A local average in the hard-core lattice gas on the NbO net

The infinite NbO net has sites A, B and C in each cell (x,y,z). The bonds are A–B, A–B(−1,−1,0), A–C, A–C(−1,0,−1), B–C(0,1,0), B–C(0,0,−1) and their translates, where a bare letter means cell 0. Each site holds n = 0 or 1 particles. The Boltzmann weight has a factor (1 − nᵢnⱼ) for each bond and (1/3)^nᵢ for each site. Bound ⟨nᵢ⟩ on site A, averaged over the lattice's symmetries, in any periodic Gibbs state.

Bounds are rounded outwards (lower ones down, upper ones up), and the gaps between them come from the printed numbers.

Averaging over lattice symmetries keeps a state Gibbs. In a Gibbs state any finite set of free sites has Boltzmann probabilities given its boundary (the Dobrushin–Lanford–Ruelle equations), but the boundary's distribution is unknown. So any quantity's average lies between its least and greatest conditional mean, and terms that average to zero by symmetry may be added to it first. The tables give these conditional means, with one boundary state for each distinct row of means, and in each ⟨X⟩ is the wanted average. Boundary states that break an exclusion, or leave the free sites no allowed state, cannot occur and are left out.

Let site 0 = A be free, with the boundary 1 = B, 2 = B(−1,−1,0), 3 = C, 4 = C(−1,0,−1). Take X = n₀ and Y = (n₁ + n₂ + n₃ + n₄)/4. By symmetry ⟨X⟩ = ⟨Y⟩.
boundary | odds 0:1 | X | Y | X − (1/2)(X − Y) | X − (1/5)(X − Y)
0000 | 3:1 | 1/4 | 0 | 1/8 | 1/5
0001 | 1:0 | 0 | 1/4 | 1/8 | 0.050
0011 | 1:0 | 0 | 1/2 | 0.250 | 0.100
0111 | 1:0 | 0 | 3/4 | 0.375 | 0.150
1111 | 1:0 | 0 | 1 | 0.500 | 1/5
X − (1/2)(X − Y) is least at 0000 and 0001, so ⟨X⟩ ≥ 1/8. X − (1/5)(X − Y) is greatest at 0000 and 1111, so ⟨X⟩ ≤ 1/5.

Let sites 0 = B(−1,−1,0) and 1 = A be free, with the boundary 2 = A(−1,−1,0), 3 = C(−1,0,0), 4 = C(−1,−1,−1), 5 = B, 6 = C, 7 = C(−1,0,−1). Take X = (n₀ + n₁)/2, Y = (n₂ + n₃ + n₄ + n₅ + n₆ + n₇)/6, V = (n₀n₅ + n₁n₂)/2 and W = (n₃n₄ + n₆n₇)/2. By symmetry ⟨X⟩ = ⟨Y⟩ and ⟨V⟩ = ⟨W⟩.
boundary | odds 00:01:10 | X | Y | V | W | X − (3/8)(X − Y) + (1/8)(V − W) | X − (1/6)(X − Y) + (1/17)(V − W)
000000 | 3:1:1 | 1/5 | 0 | 0 | 0 | 1/8 | 0.167
000001 | 3:0:1 | 1/8 | 1/6 | 0 | 0 | 0.141 | 0.132
000011 | 3:0:1 | 1/8 | 1/3 | 0 | 1/2 | 0.141 | 0.130
000100 | 3:0:1 | 1/8 | 1/6 | 1/8 | 0 | 0.156 | 0.139
000101 | 3:0:1 | 1/8 | 1/3 | 1/8 | 0 | 0.219 | 409/2448
000111 | 3:0:1 | 1/8 | 1/2 | 1/8 | 1/2 | 0.219 | 0.165
001001 | 1:0:0 | 0 | 1/3 | 0 | 0 | 1/8 | 0.056
001011 | 1:0:0 | 0 | 1/2 | 0 | 1/2 | 1/8 | 0.054
001101 | 1:0:0 | 0 | 1/2 | 0 | 0 | 0.188 | 0.083
001111 | 1:0:0 | 0 | 2/3 | 0 | 1/2 | 0.188 | 0.082
011011 | 1:0:0 | 0 | 2/3 | 0 | 1 | 1/8 | 0.052
011111 | 1:0:0 | 0 | 5/6 | 0 | 1 | 0.188 | 0.080
101101 | 1:0:0 | 0 | 2/3 | 0 | 0 | 0.250 | 0.111
101111 | 1:0:0 | 0 | 5/6 | 0 | 1/2 | 0.250 | 0.109
111111 | 1:0:0 | 0 | 1 | 0 | 1 | 0.250 | 0.108
X − (3/8)(X − Y) + (1/8)(V − W) is least at 000000, 001001 and two other rows, so ⟨X⟩ ≥ 1/8. X − (1/6)(X − Y) + (1/17)(V − W) is greatest at 000101, so ⟨X⟩ ≤ 409/2448.

Using every such identity gives a linear program for the boundary states' probabilities. Each row below adds one set of free sites, which replaces any that it contains. Gaps are relative to |⟨nᵢ⟩|, which is 0.141 at the last row's midpoint.
region added | unknowns | ⟨nᵢ⟩ ≥ | ⟨nᵢ⟩ ≤ | gap | time
each single site | 6 | 0.125 | 0.200 | 53% | <0.01 s
B(−1,−1,0), A | 21 | 0.125 | 0.149 | 17% | 0.01 s
A, B, A(1,1,0) | 72 | 0.131 | 0.149 | 13% | 0.04 s
C(−1,−1,−1), B(−1,−1,0), A | 160 | 0.137 | 0.149 | 8.5% | 0.1 s
B(−1,−1,0), A, B, A(1,1,0) | 298 | 0.1376 | 0.1458 | 5.8% | 0.2 s
C(−1,0,−1), B(−1,0,0), A, B, A(0,1,0) | 1,266 | 0.1385 | 0.1429 | 3.1% | 5 s
C(−1,0,−1), B(−1,0,0), A, B, A(0,1,0), C(0,1,0) | 592 | 0.1385 | 0.1429 | 3.1% | 0.6 s

In row 4, the range is [0.000, 0.251] from one region and its own symmetries alone, [0.128, 0.159] with identities between single sites and [0.136, 0.149] with those between pairs. The largest shifts, in total variation, that each neighbour alone can cause in a site's distribution sum to as much as 4×1/4 = 1.00, so Dobrushin's criterion does not apply. With the weight (1/3)^(nᵢ) changed to w^(nᵢ), row 4 gives [0.079, 0.081] at w = 1/8, [0.106, 0.110] at w = 1/5, [0.161, 0.185] at w = 1/2 and [0.177, 0.214] at w = 2/3.